Weighted clusters for the spin-1 Heisenberg model on a 1/2-depleted body-centred cubic lattice, J = (1, 0.3, 0.8)

Spins 1 sit on an infinite body-centred cubic lattice with 1/2 of its sites removed. Its 3D cell has four sites (A1 to A4), and A4(0,0,−1) is A4 shifted by (0,0,−1) cells. Each cell's eight bonds form three symmetry classes:
class 1, J₁ = 1: A1–A4, A2–A3 (making dimers)
class 2, J₂ = 0.3: A1–A4(0,0,−1), A2–A3(0,−1,0) (making dimers)
class 3, J₃ = 0.8: A1–A2, A1–A2(1,0,0), A3–A4, A3–A4(−1,0,0) (making chains)
H = Σ J Sᵢ·Sⱼ counts each bond once, with ħ = 1. Bound the ground-state energy per site, e.

Bounds are rounded outwards (lower ones down, upper ones up). Unless stated otherwise, gaps and percentages come from the printed numbers.

Let c₁, c₂, c₃ be the means of ⟨S·S⟩ over each class. Then e = 0.5 c₁ + 0.15 c₂ + 0.8 c₃. Adding angular momenta shows c₁ + c₂ ≥ −3 on a two-arm star (A1, A4, A4(0,0,−1)), c₁ + 2c₃ ≥ −4 on a three-arm star (A1, A2, A4, A2(1,0,0)) and c₁ + c₂ + c₃ ≥ −4 on a three-arm star (A1, A2, A4, A4(0,0,−1)). Multiplying by 0.05, 0.35 and 0.1 and summing gives e ≥ −1.9500.

Any state bounds e from above. These repeat a unit along the given cell vectors, perhaps with commuting or disjoint gates on top, so that interval arithmetic can evaluate them on the infinite lattice.
optimized unit | repeated by | e ≤
four unentangled spins | (1,0,0) (0,1,0) (0,0,1) | −1.45 + 10⁻⁶
four spins with 8 commuting gates exp(−iθSᶻSᶻ), one a bond, in local axes | (1,0,0) (0,1,0) (0,0,1) | −1.6703
two 10-site clusters | (2,0,−1) (1,1,1) (0,1,−1) | −1.6799
two 10-site clusters joined by five 3-site gates | (2,0,−1) (1,−1,1) (0,1,1) | −1.7127

For Anderson's cluster bound, spread one cell's total couplings, 2 for c₁, 0.6 for c₂ and 3.2 for c₃, over the matching terms in a cluster, to make an operator W. Averaged over its symmetry copies, ⟨W⟩ = 4e in the ground state, so e ≥ λ/4 for its lowest eigenvalue λ. The weights can be tuned, and other terms added with weights that cancel over equivalent places, since neither changes that average. These are five of 32 clusters tried with tuned weights, each the best trade-off of bound and simplicity in its size range, except IV, picked as a weaker contrast:
I, A1 with its four neighbours: A1, A4(0,0,−1), A4, A2, A2(1,0,0)
II, A1 with its four neighbours and two further sites: A1, A4(0,0,−1), A4, A2, A2(1,0,0), A3, A3(1,0,0)
III, a class-1 bond with its six neighbours: A1, A4, A1(0,0,1), A4(0,0,−1), A2, A3, A2(1,0,0), A3(1,0,0)
IV, a class-1 bond with two of its six neighbours and four further sites: A1, A4, A1(0,0,1), A4(0,0,−1), A2(0,0,1), A3(0,0,−1), A2(1,0,1), A3(1,0,−1)
V, a class-3 bond with its six neighbours and two further sites: A1, A2, A3, A4, A1(−1,0,0), A2(1,0,0), A3(0,−1,0), A4(0,0,−1), A3(1,0,0), A4(−1,0,0)

The table has certified lower bounds on e, with the number of free weights in brackets. The gap is from a row's best bound to the best trial state's energy, relative to that energy's magnitude, 1.7127.
cluster | sites | bonds by class | equal weights | tuned weights | added pair terms | added four-site terms | gap | seconds
I | 5 | 1+1+2 | −1.8580 | none free | none free | none free | 8.5% | <0.1
II | 7 | 3+1+4 | −1.9059 | −1.8452 (2) | −1.8452 (8) | −1.8452 (16) | 7.7% | 0.3
III | 8 | 3+2+4 | −1.8949 | −1.8452 (1) | −1.8452 (2) | none free | 7.7% | 0.4
IV | 8 | 1+2+4 | −2.2281 | none free | none free | none free | 30% | 0.1
V | 10 | 4+2+6 | −1.8725 | −1.8171 (4) | −1.8083 (22) | not run | 5.6% | 31
On V, tuned weights close 35% of the gap from −1.8725 and added pair terms 5.5%. The 7 sites of II beat the 8 of IV by 0.3829.

Number the sites of V from 1 to 10. Each row's terms share its weight evenly.
for | terms | equal weight | mean in a ground state of that W | tuned weight
c₁ | 1–4, 2–3 | 1 | −1.194 | 1.8
c₁ | 5–10, 6–9 | 1 | −1.510 | 0.2
c₂ | 1–8, 2–7 | 0.6 | −1.216 | 0.6
c₃ | 1–2 | 8/15 | −1.105 | 1.1
c₃ | 1–6, 2–5 | 16/15 | −1.290 | 1.1
c₃ | 3–4 | 8/15 | −1.225 | 0.5
c₃ | 3–10, 4–9 | 16/15 | −1.347 | 0.5
Equal weights let c₃ be −1.347 on 3–10 but −1.105 on the equivalent 1–2. Tuning gives these two terms the weights 0.25 and 1.1, and both means become −1.235 in a mixture of the tuned W's lowest states. For total Sᶻ = 0, 1, 2, 3, 4, W's lowest levels are −7.2701, −7.2145, −7.0953, −6.8954, −6.5886, and no other sector goes below the least of them. With these rounded weights, interval Cholesky factorization proves W ≥ −7.2701, so e ≥ −1.8176. The table's −1.8171 comes from a separate certificate, with the weights tuned to seven decimals.

That optimum still tells apart operators that the lattice makes equivalent. Added terms equalize the sets (a), (b) and (c) in turn, each the best of up to four tried, using three of the 18 further free weights.
set | added terms | mean just before its turn | weight
(a) | S·S on 3–8, 4–7 | −0.972 | 0.25
(a) | S·S on 7–10, 8–9 | −1.231 | −0.25
(b) | S·S on 5–6 | −1.077 | 0.18
(b) | S·S on 9–10 | −1.261 | −0.18
(c) | S·S on 1–5, 2–6 | 0.921 | 1.02
(c) | S·S on 3–9, 4–10 | 0.904 | −1.02
The seven earlier weights are now 1.97, 0.03, 0.6, 1.03, 1.2, 0.57, 0.4. With this rounding, W ≥ −7.2334, so e ≥ −1.8084, a gain of 0.0092. With unrounded weights, the three steps bring 53%, 27% and 20% of the gain. The table's −1.8083 comes from a separate certificate, with all 22 free weights tuned to seven decimals.

The best lower bound is the table's entry for V with added pair terms, whose certificate isn't printed. So −1.8083 ≤ e ≤ −1.7127, which is 0.2627 to 0.3583 below the unentangled state's −1.45. Quantum Monte Carlo on 1152 sites at temperature 1/20 gives an uncertified −1.7277 ± 0.0003, 84% of the way from the lower bound to the upper.
uncertified mean | optimum of cluster V | best trial state | difference × coefficient in e
c₁ | −1.3401 | −1.3284 | 0.0059
c₂ | −1.0709 | −0.7238 | 0.0521
c₃ | −1.2219 | −1.1749 | 0.0376
The last column adds up to 0.0956, which is cluster V's gap.

Retuning cluster III, without added terms, at other values of J₂ gives these bounds, beside its uncertified means:
J₂ | e ≥ | c₁ | c₂ | c₃
−0.3 | −1.8383 | −1.34 | 0.88 | −1.29
−0.1 | −1.7582 | −1.38 | 0.67 | −1.29
0.1 | −1.7584 | −1.38 | −0.68 | −1.29
0.5 | −1.9511 | −1.33 | −1.12 | −1.26
0.7 | −2.0673 | −1.32 | −1.20 | −1.23
1.1 | −2.3197 | −1.28 | −1.32 | −1.19
Used as a trial state at another J₂, the original ground state has energy e + (0.5 c₂)(J₂ − 0.3), which can't be below that row's bound. Since e ≤ −1.7127, J₂ = 1.1 gives c₂ ≥ (−2.3197 + 1.7127)/0.4 ≥ −1.518 and J₂ = −0.1 gives c₂ ≤ (−1.7582 + 1.7127)/(−0.2) ≤ 0.228.